A lower bound worked in full for the hydroxymethyl anion (H₂COH⁻), (4e, 4o)

The model geometry is Cs, with these bond lengths in Å: C–O 1.48; C–H1, C–H2 1.13; O–H3 0.97. Angles: H1–C–O 106°, H3–O–C 110°. Dihedral: H1–C–O–H3 53°. H is the Coulomb Hamiltonian of 4 electrons in the 4 natural orbitals of a ¹A′ CASSCF/cc-pVDZ solution, with 7 inner orbitals (6 a′, 1 a″) kept full.

Orbitals (Cs labels; main atomic weights):
1 (a′): σ(C–H); H1/H2 1s 47%, C 2p 41%
2 (a″): σ(C–H); H1/H2 1s 53%, C 2p 46%
3 (a′): σ*(C–H); H1/H2 1s 46%, C 2s 25%
4 (a″): σ*(C–H); C 2p 46%, H1/H2 1s 43%, non-valence 10%

With E_pq = Σ_σ a†_pσ a_qσ, and leaving out the constant energy of the nuclei and inner orbitals, H = Σ h_pq E_pq + ½ Σ (pq|rs)(E_pq E_rs − δ_qr E_ps). The integrals below, rounded to whole millihartrees (mEh), define this finite model, whose lower bounds say nothing about the continuum. Those not related to them by permutation symmetry are zero.
h₁₁ = −1807, h₂₂ = −1581, h₃₃ = −1025, h₄₄ = −932, h₁₃ = −224, h₂₄ = 154
(11|11) = 568, (22|22) = 495, (33|33) = 580, (44|44) = 553, (11|22) = 500, (11|33) = 553, (11|44) = 500, (22|33) = 494, (22|44) = 498, (33|44) = 524
(12|12) = 125, (13|13) = 123, (14|14) = 44, (23|23) = 60, (24|24) = 113, (34|34) = 107
(11|13) = 89, (11|24) = −43, (12|14) = 26, (12|23) = −45, (12|34) = −106, (13|22) = 47, (13|24) = −94, (13|33) = 104, (13|44) = 78, (14|23) = −50, (14|34) = −26, (22|24) = −47, (23|34) = 43, (24|33) = −53, (24|44) = −89

Enclose its lowest singlet energy E by a trial state and a certificate short enough to check.

Energy bounds are rounded outwards (lower ones down, upper ones up), and floors on eigenvalues and the certificate's constant are rounded down. Gaps come from the printed energies.

The determinant Φ with occupations |2200⟩ has E₀ = 2h₁₁ + 2h₂₂ + (11|11) + (22|22) + 4(11|22) − 2(12|12) = −3963. These orthogonal functions have its spin:
E₃₁E₄₂Φ, with squared norm 4 and coupling to Φ 4(13|24) − 2(14|23) = −276
E₃₁²Φ/2, with coupling to Φ (13|13) = 123, lies −2h₁₁ + 2h₃₃ − (11|11) + (33|33) − 4(11|22) + 4(22|33) + 2(12|12) − 2(23|23) = 1682 above it
E₄₂²Φ/2, with coupling to Φ (24|24) = 113
E₃₂²Φ/2, with coupling to Φ (23|23) = 60
E₄₁²Φ/2, with coupling to Φ (14|14) = 44
On Φ and these, H − E₀ has the lower triangle [0; −276, 7020; 123, −164, 1682; 113, −164, 0, 1518; 60, 312, 125, 107, 1413; 44, 312, 107, 125, 0, 1751]. The coefficients 1, 0.04, −0.06, −0.06, −0.04, −0.02 give E ≤ −3963 − 29.4996/1.0156 ≤ −3992.04. Full CI, which is numerically exact, gives E ≤ −3999.744, so the correlation energy E₀ − E is 36.744 mEh.

On 4 electrons, H is a sum over pairs of K = (h + h′)/3 + v, where h and h′ act on the pair's two electrons and v is their repulsion. A singlet has on average 3 singlet and 3 triplet pairs. Each costs at least K's lowest eigenvalue for its spin (the D condition). The normalized pair 11 has 2×(−1807)/3 + 568 = −636.7, and 12 has (−1807 − 1581)/3 + 500 ± 125. Here are K's blocks, as rounded lower triangles, each with a floor on its eigenvalues that was proved by exact elimination.
Singlet 11, 13, 22, 24, 33, 44: [−636.7; 20.3, −268.0; 125.0, −63.6, −559.0; 36.8, −156.0, 6.1, −226.7; 123.0, 41.5, 60.0, 60.8, −103.3; 44.0, −36.8, 113.0, −53.3, 107.0, −68.3] ≥ −744.9
Singlet 12, 14, 23, 34: [−504.3; 34.3, −369.0; −72.7, −200.0, −314.7; −144.0, −22.7, 41.3, −21.3] ≥ −568.0
Triplet 12, 14, 23, 34: [−754.3; −17.7, −457.0; −17.3, −12.0, −434.7; −44.0, 29.3, 44.7, −235.3] ≥ −759.5
Triplet 13, 24: [−514.0; −56.0, −452.7] ≥ −547.2
So E ≥ −3×744.9 − 3×759.5 = −4513.2, a gap of 1397% of the correlation energy.

Holes give the Q condition. The full shell has the Fock elements F₁₁ = −1807 + 568 + 2×500 − 125 + 2×553 − 123 + 2×500 − 44 = 1575, F₂₂ = −1581 + 495 + 2×500 − 125 + 2×494 − 60 + 2×498 − 113 = 1600, F₃₃ = −1025 + 580 + 2×553 − 123 + 2×494 − 60 + 2×524 − 107 = 2407, F₄₄ = −932 + 553 + 2×500 − 44 + 2×498 − 113 + 2×524 − 107 = 2401, F₁₃ = 290 and F₂₄ = −243, and the energy tr(h + F) = 2638. Its 4 holes have −F for h and the same repulsion, and form 3 singlet and 3 triplet pairs.
Singlet 11, 13, 22, 24, 33, 44: [−482.0; −10.8, −651.3; 125.0, −63.6, −571.7; 36.8, −156.0, 48.1, −722.7; 123.0, 10.4, 60.0, 60.8, −1024.7; 44.0, −36.8, 113.0, −11.3, 107.0, −1047.7] ≥ −1163.1
Singlet 12, 14, 23, 34: [−433.3; 64.0, −781.3; −94.7, −200.0, −781.7; −144.0, −44.7, 71.0, −971.7] ≥ −1019.4
Triplet 12, 14, 23, 34: [−683.3; 12.0, −869.3; 4.7, −12.0, −901.7; −44.0, 7.3, 15.0, −1185.7] ≥ −1190.6
Triplet 13, 24: [−897.3; −56.0, −948.7] ≥ −984.7
So E ≥ 2638 − 3×1163.1 − 3×1190.6 = −4423.1, a gap of 1152%.

Subtracting squares first does better. Let γ_pq = ⟨E_pq⟩ and Γ_pq,rs = Σ_στ ⟨a†_pσ a†_qτ a_sτ a_rσ⟩ = Γ_qp,sr = Γ_rs,pq in a real state, so that ⟨H⟩ = Σ h_pq γ_pq + ½ Σ (pr|qs) Γ_pq,rs. ‖B‖² is ⟨B†B⟩ summed over any spin components, P†_pq = a†_p↑a†_q↓ + a†_q↑a†_p↓ (one term if p = q), and σ_pq = a†_p σ a_q with Pauli's matrices.
s₁ = ‖P†₁₂ − 0.32P†₂₃ + 0.21P†₁₄ − 0.11P†₃₄‖² = 2.3172 − 1.0441γ₁₁ − 1.1024γ₂₂ − 0.1145γ₃₃ − 0.0562γ₄₄ + 0.6862γ₁₃ − 0.4904γ₂₄ + Γ₁₂,₁₂ + Γ₁₂,₂₁ + 0.0441Γ₁₄,₁₄ + 0.0441Γ₁₄,₄₁ + 0.1024Γ₂₃,₂₃ + 0.1024Γ₂₃,₃₂ + 0.0121Γ₃₄,₃₄ + 0.0121Γ₃₄,₄₃ + 0.42Γ₁₂,₁₄ − 0.64Γ₁₂,₂₃ − 0.64Γ₁₂,₃₂ − 0.22Γ₁₂,₃₄ + 0.42Γ₁₂,₄₁ − 0.22Γ₁₂,₄₃ − 0.1344Γ₁₄,₂₃ − 0.1344Γ₁₄,₃₂ − 0.0462Γ₁₄,₃₄ − 0.0462Γ₁₄,₄₃ + 0.0704Γ₂₃,₃₄ + 0.0704Γ₂₃,₄₃
s₂ = ‖P†₂₂ + 0.96P†₁₁ + 0.11P†₃₃ + 0.09P†₄₄‖² = 1.9418 − 0.9216γ₁₁ − γ₂₂ − 0.0121γ₃₃ − 0.0081γ₄₄ + 0.4608Γ₁₁,₁₁ + 0.5Γ₂₂,₂₂ + 0.00605Γ₃₃,₃₃ + 0.00405Γ₄₄,₄₄ + 0.96Γ₁₁,₂₂ + 0.1056Γ₁₁,₃₃ + 0.0864Γ₁₁,₄₄ + 0.11Γ₂₂,₃₃ + 0.09Γ₂₂,₄₄ + 0.0099Γ₃₃,₄₄
s₃ = ‖E₁₂ − 0.99E₃₄ − 0.48E₂₃ − 0.03E₃₂‖² = 1.0009γ₂₂ + 0.2304γ₃₃ + 0.9801γ₄₄ + 0.0594γ₂₄ + Γ₁₂,₂₁ + 0.2313Γ₂₃,₃₂ + 0.9801Γ₃₄,₄₃ − 0.06Γ₁₂,₂₃ − 0.96Γ₁₃,₂₂ − 1.98Γ₁₄,₂₃ + 0.0288Γ₂₂,₃₃ + 0.0594Γ₂₃,₃₄ + 0.9504Γ₂₄,₃₃
s₄ = ‖E₁₃ − 0.87E₂₄ + 0.15E₃₁ − 0.14E₄₂‖² = 0.0225γ₁₁ + 0.0196γ₂₂ + γ₃₃ + 0.7569γ₄₄ + 1.0225Γ₁₃,₃₁ + 0.7765Γ₂₄,₄₂ + 0.3Γ₁₁,₃₃ − 0.541Γ₁₂,₃₄ − 1.782Γ₁₄,₃₂ + 0.2436Γ₂₂,₄₄
s₅ = ‖σ₁₂ − 0.9σ₃₄ − 0.81σ₄₃ + 0.72σ₂₁‖² = 1.5552γ₁₁ + 3γ₂₂ + 1.9683γ₃₃ + 2.43γ₄₄ − 3.0368Γ₁₂,₁₂ − 1.5184Γ₁₂,₂₁ − 2.9322Γ₃₄,₃₄ − 1.4661Γ₃₄,₄₃ − 4.32Γ₁₁,₂₂ + 2.916Γ₁₃,₂₄ + 5.832Γ₁₃,₄₂ + 2.9664Γ₁₄,₂₃ + 5.9328Γ₁₄,₃₂ − 4.374Γ₃₃,₄₄
s₆ = ‖E₁₄ − 0.41E₃₄ + 0.31E₂₁ − 0.27E₄₃‖² = 0.0961γ₁₁ + 0.0729γ₃₃ + 1.1681γ₄₄ + 0.0961Γ₁₂,₂₁ + Γ₁₄,₄₁ + 0.241Γ₃₄,₄₃ + 0.62Γ₁₁,₂₄ − 0.2542Γ₁₃,₂₄ − 0.54Γ₁₃,₄₄ − 0.1674Γ₁₄,₂₃ − 0.82Γ₁₄,₄₃ + 0.2214Γ₃₃,₄₄
s₇ = ‖P†₂₂ + 0.53P†₂₄ + 0.08P†₄₄‖² = 1.5682 − 1.2809γ₂₂ − 0.2873γ₄₄ − 1.1448γ₂₄ + 0.5Γ₂₂,₂₂ + 0.2809Γ₂₄,₂₄ + 0.2809Γ₂₄,₄₂ + 0.0032Γ₄₄,₄₄ + 1.06Γ₂₂,₂₄ + 0.08Γ₂₂,₄₄ + 0.0848Γ₂₄,₄₄
s₈ = ‖E₂₃ − 0.71E₁₄ + 0.06E₃₂ − 0.05E₄₁‖² = 0.0025γ₁₁ + 0.0036γ₂₂ + γ₃₃ + 0.5041γ₄₄ + 0.5066Γ₁₄,₄₁ + 1.0036Γ₂₃,₃₂ + 0.071Γ₁₁,₄₄ − 0.1852Γ₁₂,₄₃ − 1.426Γ₁₃,₄₂ + 0.12Γ₂₂,₃₃
s₉ = ‖σ₁₃ − 0.7σ₂₄ − 0.12σ₃₁ + 0.11σ₄₂‖² = 0.0432γ₁₁ + 0.0363γ₂₂ + 3γ₃₃ + 1.47γ₄₄ − 2.0288Γ₁₃,₁₃ − 1.0144Γ₁₃,₃₁ − 1.0042Γ₂₄,₂₄ − 0.5021Γ₂₄,₄₂ + 0.72Γ₁₁,₃₃ − 0.388Γ₁₂,₃₄ − 0.776Γ₁₂,₄₃ + 2.8528Γ₁₄,₂₃ + 1.4264Γ₁₄,₃₂ + 0.462Γ₂₂,₄₄
s₁₀ = ‖E₂₄ + 0.87E₁₃ + 0.01E₄₂‖² = 0.0001γ₂₂ + 0.7569γ₃₃ + γ₄₄ + 0.7569Γ₁₃,₃₁ + 1.0001Γ₂₄,₄₂ + 0.0174Γ₁₂,₃₄ + 1.74Γ₁₄,₃₂ + 0.02Γ₂₂,₄₄

In ⟨H⟩ − 124s₁ − 186.5s₂ − 95s₃ − 226.3s₄ − 13s₅ − 84s₆ − 40.1s₇ − 149s₈ − 24s₉ − 15.9s₁₀, these coefficients change:
constant: −2.3172×124 − 1.9418×186.5 − 1.5682×40.1 ≥ −712.37
γ₁₁: −1807 + 1.0441×124 + 0.9216×186.5 − 0.0225×226.3 − 1.5552×13 − 0.0961×84 − 0.0025×149 − 0.0432×24 ≈ −1540.44
γ₂₂: −1581 + 1.1024×124 + 186.5 − 1.0009×95 − 0.0196×226.3 − 3×13 + 1.2809×40.1 − 0.0036×149 − 0.0363×24 − 0.0001×15.9 ≈ −1346.37
γ₃₃: −1025 + 0.1145×124 + 0.0121×186.5 − 0.2304×95 − 226.3 − 1.9683×13 − 0.0729×84 − 149 − 3×24 − 0.7569×15.9 ≈ −1521.48
γ₄₄: −932 + 0.0562×124 + 0.0081×186.5 − 0.9801×95 − 0.7569×226.3 − 2.43×13 − 1.1681×84 + 0.2873×40.1 − 0.5041×149 − 1.47×24 − 15.9 ≈ −1432.4
γ₁₃: −448 − 0.6862×124 ≈ −533.09
γ₂₄: 308 + 0.4904×124 − 0.0594×95 + 1.1448×40.1 ≈ 409.07
Γ₁₁,₁₁: 284 − 0.4608×186.5 ≈ 198.06
Γ₁₂,₁₂: 500 − 124 + 3.0368×13 ≈ 415.48
Γ₁₂,₂₁: 125 − 124 − 95 + 1.5184×13 − 0.0961×84 ≈ −82.33
Γ₁₃,₁₃: 553 + 2.0288×24 ≈ 601.69
Γ₁₃,₃₁: 123 − 1.0225×226.3 + 1.0144×24 − 0.7569×15.9 ≈ −96.08
Γ₁₄,₁₄: 500 − 0.0441×124 ≈ 494.53
Γ₁₄,₄₁: 44 − 0.0441×124 − 84 − 0.5066×149 ≈ −120.95
Γ₂₂,₂₂: 247.5 − 0.5×186.5 − 0.5×40.1 = 134.2
Γ₂₃,₂₃: 494 − 0.1024×124 ≈ 481.3
Γ₂₃,₃₂: 60 − 0.1024×124 − 0.2313×95 − 1.0036×149 ≈ −124.21
Γ₂₄,₂₄: 498 − 0.2809×40.1 + 1.0042×24 ≈ 510.84
Γ₂₄,₄₂: 113 − 0.7765×226.3 − 0.2809×40.1 + 0.5021×24 − 1.0001×15.9 ≈ −77.84
Γ₃₃,₃₃: 290 − 0.00605×186.5 ≈ 288.87
Γ₃₄,₃₄: 524 − 0.0121×124 + 2.9322×13 ≈ 560.62
Γ₃₄,₄₃: 107 − 0.0121×124 − 0.9801×95 + 1.4661×13 − 0.241×84 ≈ 11.21
Γ₄₄,₄₄: 276.5 − 0.00405×186.5 − 0.0032×40.1 ≈ 275.62
Γ₁₁,₂₂: 125 − 0.96×186.5 + 4.32×13 = 2.12
Γ₁₁,₂₄: 52 − 0.62×84 = −0.08
Γ₁₁,₃₃: 123 − 0.1056×186.5 − 0.3×226.3 − 0.72×24 ≈ 18.14
Γ₁₁,₄₄: 44 − 0.0864×186.5 − 0.071×149 ≈ 17.31
Γ₁₂,₁₄: −86 − 0.42×124 = −138.08
Γ₁₂,₂₃: −90 + 0.64×124 + 0.06×95 = −4.94
Γ₁₂,₃₂: 94 + 0.64×124 = 173.36
Γ₁₂,₃₄: −188 + 0.22×124 + 0.541×226.3 + 0.388×24 − 0.0174×15.9 ≈ −29.26
Γ₁₂,₄₁: 52 − 0.42×124 = −0.08
Γ₁₂,₄₃: −100 + 0.22×124 + 0.1852×149 + 0.776×24 ≈ −26.5
Γ₁₃,₂₂: −90 + 0.96×95 = 1.2
Γ₁₃,₂₄: −212 − 2.916×13 + 0.2542×84 ≈ −228.56
Γ₁₃,₄₂: −100 − 5.832×13 + 1.426×149 ≈ 36.66
Γ₁₃,₄₄: −52 + 0.54×84 = −6.64
Γ₁₄,₂₃: −212 + 0.1344×124 + 1.98×95 − 2.9664×13 + 0.1674×84 − 2.8528×24 ≈ −100.2
Γ₁₄,₃₂: −188 + 0.1344×124 + 1.782×226.3 − 5.9328×13 − 1.4264×24 − 1.74×15.9 ≈ 92.91
Γ₁₄,₃₄: 156 + 0.0462×124 ≈ 161.73
Γ₁₄,₄₃: −52 + 0.0462×124 + 0.82×84 ≈ 22.61
Γ₂₂,₂₄: −94 − 1.06×40.1 ≈ −136.51
Γ₂₂,₃₃: 60 − 0.11×186.5 − 0.0288×95 − 0.12×149 ≈ 18.87
Γ₂₂,₄₄: 113 − 0.09×186.5 − 0.2436×226.3 − 0.08×40.1 − 0.462×24 − 0.02×15.9 ≈ 26.47
Γ₂₃,₃₄: 86 − 0.0704×124 − 0.0594×95 ≈ 71.63
Γ₂₃,₄₃: −106 − 0.0704×124 ≈ −114.73
Γ₂₄,₃₃: 86 − 0.9504×95 ≈ −4.29
Γ₂₄,₄₄: −178 − 0.0848×40.1 ≈ −181.4
Γ₃₃,₄₄: 107 − 0.0099×186.5 + 4.374×13 − 0.2214×84 ≈ 143.42
Sharing each, unrounded, among its equal moments gives new integrals, and a new K.
Singlet 11, 13, 22, 24, 33, 44: [−630.84; 0.21, −515.03; 2.12, 0.85, −629.18; −0.06, −95.95, −0.10, −493.26; 18.14, 21.43, 18.87, −3.03, −436.58; 17.31, −4.70, 26.47, −31.85, 143.42, −403.70] ≥ −632.72
Singlet 12, 14, 23, 34: [−629.13; −0.90, −617.37; −4.64, −3.65, −598.85; −27.88, 3.32, 46.63, −412.80] ≥ −632.74
Triplet 12, 14, 23, 34: [−464.46; −0.82, −375.46; −0.30, −96.55, −350.44; −1.38, −19.29, 25.00, −435.21] ≥ −464.66
Triplet 13, 24: [−322.87; −132.61, −337.58] ≥ −463.04
So E ≥ −712.37 − 3×632.74 − 3×464.66 = −4004.57, a gap of 13%, and with the short trial state −4004.57 ≤ E ≤ −3992.04.

What each square buys, with the weights optimized afresh each time:
square | E ≥ with those up to it | E ≥ with all but it
s₁ | −4294 | −4107.5
s₂ | −4138.3 | −4256
s₃ | −4080.7 | −4080.8
s₄ | −4063.7 | −4055.8
s₅ | −4038.7 | −4023.6
s₆ | −4026.3 | −4018.1
s₇ | −4012.6 | −4019.0
s₈ | −4008.8 | −4009.3
s₉ | −4004.1 | −4008.8
s₁₀ | −4003.2 | −4004.1

A semidefinite program over all squares of aa, a†a† and a†a (DQG) certifies −4000.608 (a gap of 2.4%, in 0.02 s). Adding T1 and T2′, the sums of two squares of cubic operators whose three-electron terms cancel, gives −3999.753 (a gap of 0.024%, in 0.07 s).